Glauber dynamics of the Ising model with mixed couplings in a field on the star lattice 3.12.12

Every site of the star lattice 3.12.12 (each site has 2 triangle bonds and 1 linking bond) has a spin + or −. A configuration's weight has a factor 4/5 per triangle bond with equal spins, 3 per linking bond with equal spins and 5 per +. At rate 1 each site is redrawn given the rest. Bound the generator's least nonzero decay rate Δ, for all large periodic systems whose sides are multiples of 6 cells.

All bounds and ranges are rounded outwards (lower limits down, upper ones up). The percentage width comes from the printed bounds.

Dobrushin's bound. A one-site difference between two coupled copies heals at rate 1. It spreads to a neighbour no faster than its influence, the total variation by which it changes that neighbour's law. So Δ ≥ 1 − Σ influence. Throughout, outside neighbours are treated as independent, even if shared or adjacent, which only adds cases. A site's law, as one neighbour (the partner) changes, with one row for each value of its odds:
other neighbours | odds +:− without the partner | P(+) if the partner is +, − | influence (decimals rounded up)
triangle bond:
triangle +, linking + | 12:1 | 48/53, 15/16 | 27/848
triangle +, linking − | 4:3 | 16/31, 5/8 | 27/248
triangle −, linking + | 75:4 | 15/16, 375/391 | 135/6256
triangle −, linking − | 25:12 | 5/8, 125/173 | 135/1384
linking bond:
triangle ++ | 16:5 | 48/53, 16/31 | 640/1643
triangle +− | 5:1 | 15/16, 5/8 | 5/16
triangle −− | 125:16 | 375/391, 125/173 | 0.2366
With the largest influences rounded up, 1 − (2·27/248 + 1·0.3896) gives Δ ≥ 0.392.

Pairs. Minus the generator is a sum H of projectors hₓ = 1 − (conditional average over site x), which commute unless adjacent, so H² ≥ H + Σ{h,h′} over bonds. Also {h,h′} ≥ −c(h + h′), with c the two sites' maximal correlation given the rest. The largest distinct values:
bond | their odds without each other | joint weights | c²
triangle | 4:3, 4:3 | [[16,15], [15,9]] | 81²/(31·24·31·24) = 729/61504
linking | 16:5, 16:5 | [[768,80], [80,75]] | 51200²/(848·155·848·155) = 0.15173
So the largest c on each bond equals the largest influence, and this gains nothing on Dobrushin.

The coefficient of h may depend on the other sites, which h leaves alone. An exact check shows {h,h′} + ah + a′h′ ≥ 0 with these a, listed by the site's odds without its partner, for partner +, −:
linking bond: 16:5 → 0.42, 0.35; 125:16 → 0.35, 0.1; 5:1 → 0.36, 0.24
triangle bond: 12:1 → 0.03, 0.09; 75:4 → 0.02, 0.07; 25:12 → 0.06, 0.19; 4:3 → 0.06, 0.18
Over its bonds, a site's a add up to 0.42 + 2·0.03 = 0.48 amid triangle ++, linking +; 0.35 + 2·0.06 = 0.47 amid triangle ++, linking −; 0.36 + 0.09 + 0.02 = 0.47 amid triangle +−, linking +; 0.24 + 0.06 + 0.18 = 0.48 amid triangle +−, linking −; 0.35 + 2·0.07 = 0.49 amid triangle −−, linking +; 0.1 + 2·0.19 = 0.48 amid triangle −−, linking −. The largest possible sum is 0.49, so Δ ≥ 0.51.

Clusters. A semidefinite program shares the products in H² among the bonds and the connected sets of k sites, so that each set's Σb{h,h′} + Σah is ≥ 0 for every boundary. Then Δ ≥ 1 − Σa, summed over the sets that contain a site.
k | shapes | boundary cases | Δ ≥ (each a constant) | Δ ≥ (each a depends on the neighbours) | unknowns in the latter | seconds
2 | 2 | 16 | 0.392 | 0.532 | 14 | 0.02
3 | 2 | 44 | 0.511 | 0.572 | 46 | 0.07
4 | 3 | 82 | 0.553 | 0.578 | 76 | 0.4
5 | 3 | 148 | 0.564 | 0.581 | 125 | 4
Without the positive products of non-neighbours, k = 5 gives 0.576.

Upper bound. Δ ≤ ⟨H²⟩/⟨H⟩ for any test function. Take Σεₓuₓ, with u = 1, −1 on +, − and ε having phases in multiples of π/3 whose differences have mean cosine −1/2 on triangle bonds and 1 on linking bonds (averaging over the pattern's symmetric images gives every such bond that mean). With dₓ = hₓuₓ, the ratio is 1 + 2Σ_bonds Re(ε*ε′)⟨dd′⟩/Σ_sites |ε|²⟨d²⟩. Each average lies between its extremes over all boundary conditions of a surrounding patch:
patch | ⟨d²⟩ | ⟨dd′⟩ triangle | ⟨dd′⟩ linking | Δ ≤
6 sites (0.01 s) | 0.356 to 0.419 | 0.0127 to 0.0173 | −0.158 to −0.106 | 0.717
10 sites (0.01 s) | 0.385 to 0.411 | 0.0148 to 0.0168 | −0.154 to −0.148 | 0.604
14 sites (0.03 s) | 0.403 to 0.408 | 0.0155 to 0.0166 | −0.153 to −0.148 | 0.600
20 sites (0.5 s) | 0.403 to 0.405 | 0.0162 to 0.0165 | −0.151 to −0.149 | 0.593
Per cell, the last is 1 + (−6·0.0162 − 6·0.149)/(6·0.405). So 0.581 ≤ Δ ≤ 0.593, a width of 2.0% of the upper bound.